Moment bounds for two spin-1 ions joined by a ligand at 80°

The cluster has six orbitals and eight electrons, with model parameters in eV:
- ions A and B: orbitals d₁ and d₂ at ε = −8; U = 6, J = 1
- ligand L: orbitals x and y at ε = −8; U = 4, J = 0.8
Each atom has Σ εᵢnᵢ + U Σ nᵢ↑nᵢ↓, plus Kanamori's (U − 5J/2)nᵢnⱼ − 2J Sᵢ·Sⱼ + J(c†ᵢ↑c†ᵢ↓cⱼ↓cⱼ↑ + h.c.) for each pair of its orbitals. The hopping −t Σσ (c†ᵢσ cⱼσ + h.c.) has t = 0.64 for A(d₁)–L(x); t = −0.64 for B(d₁)–L(x); t = 0.77 for A(d₁)–L(y) and B(d₁)–L(y); t = 0.1 for A(d₁)–B(d₁).

E(S) is this finite model's lowest energy with total spin S, measured from −42 eV, the rounded minimum without hopping. Do high-degree operators on single atoms or bilinears between atoms give the better lower bound?

Bounds are rounded outwards (lower ones down, upper ones up). Gaps and percentages come from the printed numbers, and those marked ≤ are rounded up.

Writing n(s) for n electrons with spin s, the interacting atoms have these lowest energies at and near their fillings:
- A and B: 1(1/2) at −8; 2(0) at −11; 2(1) at −13; 3(1/2) at −11
- L: 2(0) at −12.8; 2(1) at −14.4; 3(1/2) at −16; 4(0) at −16

Without hopping, a lowest state has 2(1) on A, 4(0) on L and 2(1) on B, at −13 − 16 − 13. With it, numerical eigenvectors give E(0) ≤ −0.79259, E(1) ≤ −0.79737 and E(2) ≤ −0.80673. For certified lower bounds we minimize ⟨H⟩ over symmetric moments that make ⟨X†Y⟩ positive semidefinite for X and Y in one list for the whole cluster, in a state annihilated by Σnᵢ − 8, by the total Sᶻ − S and S⁺, and by operators that lead to an impossible sector. The list always has 1, c, c† and the bilinears within each atom.

One route adds the bilinears between atoms, which gives the D, Q and G conditions. The other makes each interacting atom's density matrix positive, and adds the spin-½ parts of its cubic operators c†cc and quintic ones c†c†ccc, with adjoints, in which just one orbital, a hopping one, appears an odd number of times. For example, with A's orbitals numbered in order, the commutator of c₁↑ with that atom's energy is −8c₁↑ + 6n₁↓c₁↑ + 3n₂↑c₁↑ + 4n₂↓c₁↑ − S⁻₂c₁↓ + c†₁↓c₂↓c₂↑. Spin dressing adds Sᶻc↑ + S⁻c↓, with an ion's spin and another atom's hopping electron.

constraints | moments for each S | seconds | E(0) ≥ | E(1) ≥ | E(2) ≥ | gap/|E(1)|
atomic density matrices | 87, 173, 173 | 0.2 | −1.014 | −1.011 | −0.8314 | 27%
those + cubic | 207, 413, 413 | 0.8 | −0.912 | −0.8798 | −0.80676 | 10%
those + cubic + quintic | 487, 973, 973 | 4.7 | −0.8923 | −0.8730 | −0.80674 | 9.5%
DQG | 153, 354, 354 | 0.5 | −0.7989 | −0.79776 | −0.80674 | 0.049%
DQG + atomic density matrices | 163, 371, 371 | 1.1 | −0.7988 | −0.79775 | −0.80674 | 0.048%
both routes | 523, 1091, 1091 | 7.9 | −0.7980 | −0.79761 | −0.80674 | 0.030%
both + spin dressing | 636, 1343, 1343 | 15 | −0.79353 | −0.79758 | −0.80674 | 0.026%

For the triplet, which hopping takes down to −0.797 eV, DQG ends within 0.39 meV, while the atomic route leaves 75.63 meV. The trial states put the triplet 9.36 meV above the quintet, and the table proves at least 9.15 meV. These are some uncertified optimal moments for S = 1, each rounded on its own, where a hop is Σσ (c†c + h.c.).

mean of | first row | with cubic | DQG | last row | trial state, symmetrized
electrons in A(d₁) | 1.000 | 1.097 | 1.129 | 1.128 | 1.129
electrons in A(d₂) | 1.228 | 1.067 | 1.000 | 1.000 | 1.000
electrons in L(x) | 1.695 | 1.858 | 1.892 | 1.892 | 1.892
electrons in L(y) | 1.849 | 1.813 | 1.850 | 1.851 | 1.851
electrons in B(d₁) | 1.000 | 1.097 | 1.129 | 1.128 | 1.129
electrons in B(d₂) | 1.228 | 1.067 | 1.000 | 1.000 | 1.000
spin squared on A | 1.715 | 1.794 | 1.839 | 1.839 | 1.839
spin squared on B | 1.715 | 1.794 | 1.839 | 1.839 | 1.839
hop A(d₁)–L(x) | 0.954 | 0.520 | 0.435 | 0.434 | 0.434
hop A(d₁)–L(y) | 0.392 | 0.563 | 0.503 | 0.503 | 0.503
hop A(d₁)–B(d₁) | 0.985 | 0.109 | 0.026 | 0.026 | 0.025
hop L(x)–B(d₁) | −0.954 | −0.520 | −0.435 | −0.434 | −0.434
spin product of A and B | −0.729 | −0.770 | −0.880 | −0.879 | −0.880

Scaling every hopping changes the comparison as follows, leaving out S = 2 (within 1 meV throughout).

S | factor | E(S) ≤ | with cubic | gap | DQG | gap
0 | 0.25 | −0.061444 | −0.0627 | 2.0% | −0.061502 | 0.094%
0 | 0.5 | −0.23208 | −0.2463 | 6.1% | −0.23286 | 0.34%
0 | 2 | −2.3260 | −2.831 | 22% | −2.3517 | 1.1%
0 | 4 | −7.9964 | −8.260 | 3.3% | −8.0295 | 0.41%
1 | 0.25 | −0.061485 | −0.0626 | 1.8% | −0.061488 | ≤0.01%
1 | 0.5 | −0.23275 | −0.2435 | 4.6% | −0.23279 | ≤0.02%
1 | 2 | −2.3446 | −2.737 | 17% | −2.3468 | 0.094%
1 | 4 | −7.1185 | −7.588 | 6.6% | −7.1382 | 0.28%